Two coupled potential curves

(a) A particle on the line with two internal states has H = −d²/dx² + [[V₁, C], [C, V₂]] (ħ²/2m = 1), with V₁ = x², V₂ = 9x² − 2x + 4 and C = x/2. Enclose its lowest energy E₀.
(b) As in (a), with C = 2x.

Bounds are rounded outwards (lower ones down, upper ones up). Gaps and percentages come from the rounded numbers as printed.

(a) Each channel obeys −d²/dx² ≥ W′ − W² with a W of its own. So with Uᵢ = Vᵢ + Wᵢ′ − Wᵢ², H ≥ E if U₁ > E and (U₁ − E)(U₂ − E) ≥ C² everywhere.

Take W₁ = W₂ = x, and E = 19/20. Then
  U₁ − E = 1/20
  U₂ − E = 8x² − 2x + 81/20
  (U₁ − E)(U₂ − E) − C² = 3x²/20 − x/10 + 81/400 = (3/20)(x − 1/3)² + 223/1200
so E₀ ≥ 19/20 = 0.95.

Upper bound. Put exp(−a(x − bᵢ)²/2) in channel i, with overlap exp(−a(b₁ − b₂)²/4). For a = 1, b₁ = 0 and b₂ = 1, the channels' energies are 1/2 + 1/2 = 1 and 1/2 + 9/2 + 11 = 16, and their coupling is e^(−1/4)/4. So E₀ ≤ 17/2 − √((15/2)² + e^(−1/2)/16) < 0.998.

So 0.950 ≤ E₀ ≤ 0.998, a gap of 4.8% of the height above the lower adiabatic curve's minimum (0.992). Numerically (uncertified) E₀ ≈ 0.9915. On the same scale the lower bound misses it by 4.2%, and the upper by 0.66%.

(b) Take W₁ = 5x/6 and W₂ = x − 1/3, and E = 2/3. Then
  U₁ − E = 11x²/36 + 1/6
  U₂ − E = 8x² − 4x/3 + 38/9
  (U₁ − E)(U₂ − E) − C² = 22x⁴/9 − 11x³/27 − 223x²/162 − 2x/9 + 19/27 = (22/9)(x² − x/12 − 3/8)² + (95/216)(x − 81/190)² + 2873/10260
so E₀ ≥ 2/3 > 0.666.

For a = 1, b₁ = 0 and b₂ = 1, the channels' energies are 1/2 + 1/2 = 1 and 1/2 + 9/2 + 11 = 16, and their coupling is e^(−1/4). So E₀ ≤ 17/2 − √((15/2)² + e^(−1/2)) < 0.960.

So 0.666 ≤ E₀ ≤ 0.960, a gap of 34% of the height above the lower adiabatic curve's minimum (0.861). Numerically (uncertified) E₀ ≈ 0.8607. On the same scale the lower bound misses it by 23%, and the upper by 12%.